Weighted cluster bounds for the two-orbital Kanamori model on the rectangular lattice at n = 1

Spin-½ electrons move on an infinite two-dimensional lattice. Each site i also has a second orbital, labelled i′. The bond vectors, in the lattice basis, are of two types:
  α (chains): (1,0), with t = 1, t′ = 0.5
  β (between chains): (0,1), with t = 0.3, t′ = 0.15
Each site has four bonds.

  H = Σ_bonds [−t T_ij − t′ T_i′j′] + Σ_sites [U d_i + U₂ d_i′ + U′ n_i n_i′ − J_H(2 S_i·S_i′ + (1/2) n_i n_i′ − P_ii′)],

with T_ij = Σ_σ (c†_iσ c_jσ + h.c.), n_i = n_i↑ + n_i↓, d_i = n_i↑ n_i↓, S_i the spin at i and P_ij = c†_i↑ c†_i↓ c_j↓ c_j↑ + h.c. Here U = 4, U₂ = 4, U′ = 2 and J_H = 1. There is n = 1 electron per site, and e is the ground-state energy per site. How well do clusters of 2 to 4 sites bound e from below?

Bounds are rounded outwards (lower ones down, upper ones up), and levels are rounded down unless marked “about”. Unless stated otherwise, gaps and percentages come from the printed numbers.

Single bonds. Sharing each site's terms equally among its bonds writes H − μ Σ (n_i + n_i′), with μ = −0.5, as a sum of two-site operators h.
  α, 1 per cell: h = −T_12 − 0.5 T_1′2′ + (d_1 + d_1′ + d_2 + d_2′) + 0.375(n_1 n_1′ + n_2 n_2′) − 0.5(S_1·S_1′ + S_2·S_2′) + 0.25(P_11′ + P_22′) + 0.125(n_1 + n_1′ + n_2 + n_2′). With N = 0 to 8 electrons the lowest levels are 0, −0.875, −1.3239, −1.3413, −0.9802, 0.6587, 2.6761, 5.125 and 8.
  β, 1 per cell: h = −0.3 T_12 − 0.15 T_1′2′ + (d_1 + d_1′ + d_2 + d_2′) + 0.375(n_1 n_1′ + n_2 n_2′) − 0.5(S_1·S_1′ + S_2·S_2′) + 0.25(P_11′ + P_22′) + 0.125(n_1 + n_1′ + n_2 + n_2′). The levels are 0, −0.175, 0.375 − 0.025√349 ≥ −0.0921, 0.2534, 0.7371, 2.2534, 4.375 − 0.025√349 ≥ 3.9079, 5.825 and 8.
A cell has ⟨Σ (n_i + n_i′)⟩ = 1, so e ≥ −1.3413 − 0.175 − 0.5 = −2.0163.

Upper bounds come from trial states. Uncorrelated sites, filled at random so as to minimize just the on-site terms, have energy 0. A Hartree–Fock state in a quadrupled cell (local spins up to 0.25 per orbital, hardly any net spin) gives e ≤ −0.7492. Separate strips holding 3/4 of the bonds, in matrix-product states of bond dimension 120, give e ≤ −0.8212. A gap is the distance from a lower bound to −0.8212, relative to the energy 0.8212 gained over the uncorrelated sites.

Anderson's clusters. Averaging a ground state over the lattice's symmetries keeps its energy and gives equivalent terms equal means. So if a cluster operator h has the same total coefficient, for each type of term, as one cell of H − μ Σ (n_i + n_i′), then e − μ = ⟨h⟩, which is at least the lowest level λ of h over all sectors of particle number and Sᶻ. Each bound has its own best μ, and a cluster's means refer to a mixture of the lowest states of h with the right density. The table gives the lower bound on e when each total is shared equally, and when the shares are optimized. Sites are named by position, so 10 is the site at (1,0).
row | sites | shape | bonds | largest sector | equal weights | optimized | gap | seconds
(a) | 00 01 10 | path | 1α 1β | 400 | −1.7692 | −1.5797 | 92% | 0.8
(b) | 00 01 10 11 | 4-ring | 2α 2β | 4900 | −1.4342 | −1.4342 | 75% | 2
(c) | 01 10 11 21 | star | 2α 1β | 4900 | −1.5227 | −1.3556 | 65% | 9
At equal size, optimized (c) beats (b) despite having fewer bonds.

Number the sites as listed, from 1. Row (a) has bonds α 13, β 12. In its certificate, at μ = −0.26, h is the sum over rows of the coefficient times the average of the operators.
operators | equal share | mean at equal shares (uncertified) | optimized coefficient, rounded
d_i, total 4:
  d_1 | 1/3 | 0.14 | 2.51
  d_2 | 1/3 | 0.004 | −0.23
  d_3 | 1/3 | 0.10 | 1.72
d_i′, total 4:
  d_1′ | 1/3 | 0.001 | 1.31
  d_2′ | 1/3 | 0.00005 | 1.36
  d_3′ | 1/3 | 0.0009 | 1.33
n_i n_i′, total 1.5:
  n_1 n_1′ | 1/3 | 0.33 | 1
  n_2 n_2′ | 1/3 | 0.02 | −0.16
  n_3 n_3′ | 1/3 | 0.27 | 0.66
S_i·S_i′, total −2:
  S_1·S_1′ | 1/3 | 0.02 | −1.03
  S_2·S_2′ | 1/3 | 0.002 | −0.37
  S_3·S_3′ | 1/3 | 0.02 | −0.6
P_ii′, total 1:
  P_11′ | 1/3 | −0.02 | 0.34
  P_22′ | 1/3 | −0.0009 | 0.34
  P_33′ | 1/3 | −0.02 | 0.32
n_i, total 0.26:
  n_1 | 1/3 | 0.86 | 0.03
  n_2 | 1/3 | 0.33 | 0.18
  n_3 | 1/3 | 0.80 | 0.05
n_i′, total 0.26:
  n_1′ | 1/3 | 0.43 | 0
  n_2′ | 1/3 | 0.18 | 0.21
  n_3′ | 1/3 | 0.40 | 0.05
The terms that leave no choice add −T_13 − 0.5 T_1′3′ − 0.3 T_12 − 0.15 T_1′2′.
With 0, 1, 2, … electrons the lowest levels are about 0.00, −1.00, −1.320, −1.320, −1.313, −1.288, −0.94, −0.17, 1.08, 3.34, 6.08, 9.98, 15.04. The proved minimum gives e ≥ −1.3205 − 0.26 = −1.5805. A separate certificate, not shown, has less rounded coefficients, and its own minimum over all particle numbers gives −1.5797. Equal weights let ⟨n_1⟩ exceed ⟨n_2⟩ by 0.53, and the optimum brings both to about 0.67.

Reweighting (a) gains 0.1895, or 20% of its gap at equal weights. By the unrounded bounds of separate runs, reweighting only n_i with n_i′ gives 65% of that gain, only d_i with d_i′ gives 59%, only n_i n_i′ gives 38%, only S_i·S_i′ gives 5% and only P_ii′ gives 2%. Reweighting all but n_i with n_i′ gives 98%, all but d_i with d_i′ gives 73%, all but n_i n_i′ gives 87%, all but S_i·S_i′ gives 99% and all but P_ii′ gives over 99%.

The gap 0.7585 of (a) splits among the terms of H by the difference of their uncertified means:
term | coefficient per site | mean in the bound | in the best trial state | part of the gap
T_ij on α bonds | −1 | 1.24081 | 0.74809 | 0.4927
T_i′j′ on α bonds | −0.5 | 0.64793 | 0.65801 | −0.0050
T_ij on β bonds | −0.3 | 1.21686 | 0.12137 | 0.3286
T_i′j′ on β bonds | −0.15 | 0.62590 | 0.09701 | 0.0793
d_i | 4 | 0.05684 | 0.01684 | −0.1600
d_i′ | 4 | 0.00071 | 0.00531 | 0.0184
n_i n_i′ | 1.5 | 0.17740 | 0.19438 | 0.0255
S_i·S_i′ | −2 | 0.02044 | 0.03417 | −0.0275
P_ii′ | 1 | −0.01138 | −0.00500 | 0.0064
These approximate parts add up to 0.7584.

Result: −1.3556 ≤ e ≤ −0.8212, a gap of 65%. The lower bound comes from row (c), by a separate certificate that is not shown. The best mean-field energy found, −0.7492, is too high by 0.0720 to 0.6064.